Heat-bath dynamics of a lattice gas with excluded distances

Each site of an infinite chain is empty (0) or holds a particle (1). There may be no pair of particles at distance 3. A configuration's weight has a factor 3 for each pair of particles at distance 1. At rate 1 each site is redrawn given all the others. Bound the generator's gap Δ in equilibrium.

All bounds are rounded outwards (lower ones down, upper ones up). The percentage width comes from the printed bounds, as does the factor after “at least”, which is rounded down.

Minus the generator is H = Σhᵢ, with projectors hᵢ = 1 − (conditional average over site i). In each context, with a dot for that site, the odds of 0:1 are
1:1 in 000·000 000·010 010·000 010·010
1:3 in 000·100 000·110 001·000 011·000
1:9 in 001·100
Elsewhere its value is forced.
The moves connect all fillings of 4 or more sites, so only constants are invariant.

Path coupling gives Δ ≥ κ if a one-site difference between two copies always heals faster, by κ, than it spreads. It spreads to a neighbour at the difference of that neighbour's two flip rates. The worst contexts, one for each net rate:
context | healing rate | spreading rates at offsets −3,−2,−1,1,2,3 | net
000000·000001 | 1 | 1/2, 0, 1/4, 1/4, 0, 0 | 0
000000·010000 | 1 | 1/2, 0, 0, 3/20, 0, 3/4 | −2/5
000000·000000 | 1 | 1/2, 0, 1/4, 1/4, 0, 1/2 | −1/2
000010·000100 | 1 | 3/4, 0, 3/20, 0, 0, 3/4 | −13/20
001010·010100 | 1 | 9/10, 0, 0, 0, 0, 9/10 | −4/5
So it fails.

On 2 free sites (in parentheses) between fixed ones, the nonzero blocks of H are
000(00,01,10,11)000: [[4,−2,−2,0], [−2,5,0,−3], [−2,0,5,−3], [0,−1,−1,2]]/4, eigenvalues 0, 3/4, 5/4, 2
000(00,10)001 (and 17 more with this spectrum): [[1,−1], [−1,1]]/2, eigenvalues 0, 1
000(00,01,10,11)100 (and 1 more with this spectrum): [[25,−15,−10,0], [−5,20,0,−15], [−10,0,28,−18], [0,−5,−2,7]]/20, characteristic polynomial x(x − 2)(80x² − 160x + 77), eigenvalues 0, (20 − √15)/20, (20 + √15)/20, 2

On 3 free sites, the slowest blocks of H are
000(000,001,010,011,100,101,110,111)000: [[30,−10,−10,0,−10,0,0,0], [−10,35,0,−15,0,−10,0,0], [−10,0,40,−15,0,0,−15,0], [0,−5,−5,25,0,0,0,−15], [−10,0,0,0,35,−10,−15,0], [0,−10,0,0,−10,38,0,−18], [0,0,−5,0,−5,0,25,−15], [0,0,0,−5,0,−2,−5,12]]/20, characteristic polynomial x(x − 1)(x − 2)(x − 3)(160x⁴ − 960x³ + 2048x² − 1826x + 565), eigenvalues 0, 0.696, 1, 1.30, 1.68, …
000(000,010,100,110)001 (and 1 more with this spectrum): [[4,−2,−2,0], [−2,5,0,−3], [−2,0,5,−3], [0,−1,−1,2]]/4, eigenvalues 0, 3/4, 5/4, 2
000(000,001,100,101)010 (and 2 more with this spectrum): [[2,−1,−1,0], [−1,2,0,−1], [−1,0,2,−1], [0,−1,−1,2]]/2, eigenvalues 0, 1 (×2), 2
000(000,001,010,011)100 (and 3 more with this spectrum): [[25,−15,−10,0], [−5,20,0,−15], [−10,0,28,−18], [0,−5,−2,7]]/20, characteristic polynomial x(x − 2)(80x² − 160x + 77), eigenvalues 0, (20 − √15)/20, (20 + √15)/20, 2

The transfer matrix on 000, 001, 010, 011, 100, 101, 110, 111 is [[1,1,0,0,0,0,0,0], [0,0,1,3,0,0,0,0], [0,0,0,0,1,1,0,0], [0,0,0,0,0,0,1,3], [1,0,0,0,0,0,0,0], [0,0,1,0,0,0,0,0], [0,0,0,0,1,0,0,0], [0,0,0,0,0,0,1,0]]. From x⁸ − x⁷ − x⁶ + x⁵ − x⁴ − 3x³ − 9x² + 3x + 9 = 0 its top eigenvalue is 1.864, with left vector (1, 0.5364, 0.4039, 0.8630, 0.8644, 0.2166, 1.208, 1.389) and right (1, 0.8644, 0.4039, 0.4026, 0.5364, 0.2166, 0.2877, 0.1543). Unrounded, these give P(0000) = 0.176, P(0001) = 0.152, P(0010) = 0.0381, P(0011) = 0.114, P(0100) = 0.0381, P(0101) = 0.0154, P(0110) = 0.0437, P(0111) = 0.0703, P(1000) = 0.152, P(1010) = 0.0154, P(1100) = 0.114, P(1110) = 0.0703, which add up to 1 before rounding.

Upper bounds. A test function Σₓe^(ikx)uₓ gives Δ ≤ f/S, its Dirichlet form over its variance, per site. Below, [w] is 1 where the string w occurs and 0 elsewhere. For u = [0] at k = π/3, f sums probability × rate × |change|² over one direction of each move that contributes: 0(1→0)0 0.053540 × 1/2 × 1; 0(1→0)1 0.11405 × 1/4 × 1; 1(1→0)0 0.11405 × 1/4 × 1; 1(1→0)1 0.070337 × 1/10 × 1. S is the Fourier sum of the covariances at all distances, and both come from unrounded values. The best few distinct bounds from each length of string, with k the best multiple of π/2 or π/3 for each u:
u | mean | covariance at distance 0, 1, … | k | S | f | Δ ≤
[0] | 0.648 | 0.228, 0.0605, −0.0381 | π/3 | 1.0674 | 0.090829 | 0.0851
[00] | 0.480 | 0.250, 0.0974, −0.0548 | π/3 | 1.18 | 0.137 | 0.117
[11] | 0.184 | 0.150, 0.0363, −0.0340 | π/3 | 0.532 | 0.0781 | 0.147
[001] | 0.152 | 0.129, −0.0232, −0.0232 | π/3 | 0.327 | 0.0608 | 0.186
[011] | 0.114 | 0.101, −0.0130, −0.0130 | π/3 | 0.239 | 0.0465 | 0.195
[0001] | 0.152 | 0.129, −0.0232, −0.0232, −0.0232 | π/3 | 0.327 | 0.0608 | 0.186
Optimizing u on 4, 5, 6, 7, 9 sites (4, 6, 9, 18, 50 parameters, 0.06 s) gives Δ ≤ 0.0843, 0.0840, 0.0827, 0.0714, 0.0710 at k = 5π/16.

Lower bounds. Let εₘ be the least nonzero level of m consecutive terms with the worst fixed boundary. Terms more than 3 apart commute, so their products are ≥ 0, and ‖h‖ ≤ 1. Squaring the block and adding its translates, as Knabe did, then gives Δ ≥ (mεₘ − 3²)/(m − 3), which no length below makes positive. More flexibly, a semidefinite program makes Σᵢⱼhᵢhⱼ/(m − |i − j|) − γΣhᵢ/m + Y⊗1 − 1⊗Y ≥ 0 on the block, where Y acts on the excited states of m − 1 terms, within each class of strings that they connect. Over all translates Y cancels and only distant products are missing, so H² ≥ γH and Δ ≥ γ.
m | largest matrix | εₘ ≥ | that boundary | unknowns in Y | γ | seconds
4 | 12 | 1/4 | 001…100 | 109 | fails (≈ −0.45) | 0.06
5 | 18 | 0.1784 | 001…100 | 341 | fails (≈ −0.41) | 0.1
6 | 27 | 0.1783 | 000…000 | 974 | fails (≈ −0.40) | 0.5
7 | 45 | 0.1713 | 000…010 | 2660 | fails (≈ −0.010) | 5
8 | 75 | 0.1519 | 000…000 | 7198 | 0.00683 | 64
9 | 125 | 0.1480 | 000…000 | – | not run | 0.1

What mattered at m = 8. Each version of that inequality is limited by a worst block state (uncertified), whose products at distance 0, 1, … add up to about the best γ, in units of its energy. With Y = 0 it has 15, 10, <1, 25, 25, <1, 10, 15% of its energy on successive terms (averaged over degenerate states), whereas Y forces equal shares.
version | % of its energy in the leading contexts | products by distance | γ
Y = 0 | 000·100: 20, 001·000: 20, 000·110: 13, 011·000: 13, the rest: 34 | 1.000, −0.162, 0.0003, −1.080, 0.003, ≈0, ≈0, ≈0 | none
no products beyond distance 3 | 000·110: 24, 011·000: 24, 000·000: 10, 000·100: 9, the rest: 32 (100% in all before rounding) | 1.000, −0.072, 0.002, −1.320 | none
full | 000·110: 22, 011·000: 22, 000·000: 12, 000·100: 11, the rest: 33 | 1.0000, −0.1165, 0.0020, −0.9305, 0.0028, 0.0011, 0.0468, 0.0011 | 0.00683

So 0.00683 ≤ Δ ≤ 0.0710, a width of 90% of the upper bound. The level ε₉ exceeds Δ by a factor of at least 2.0.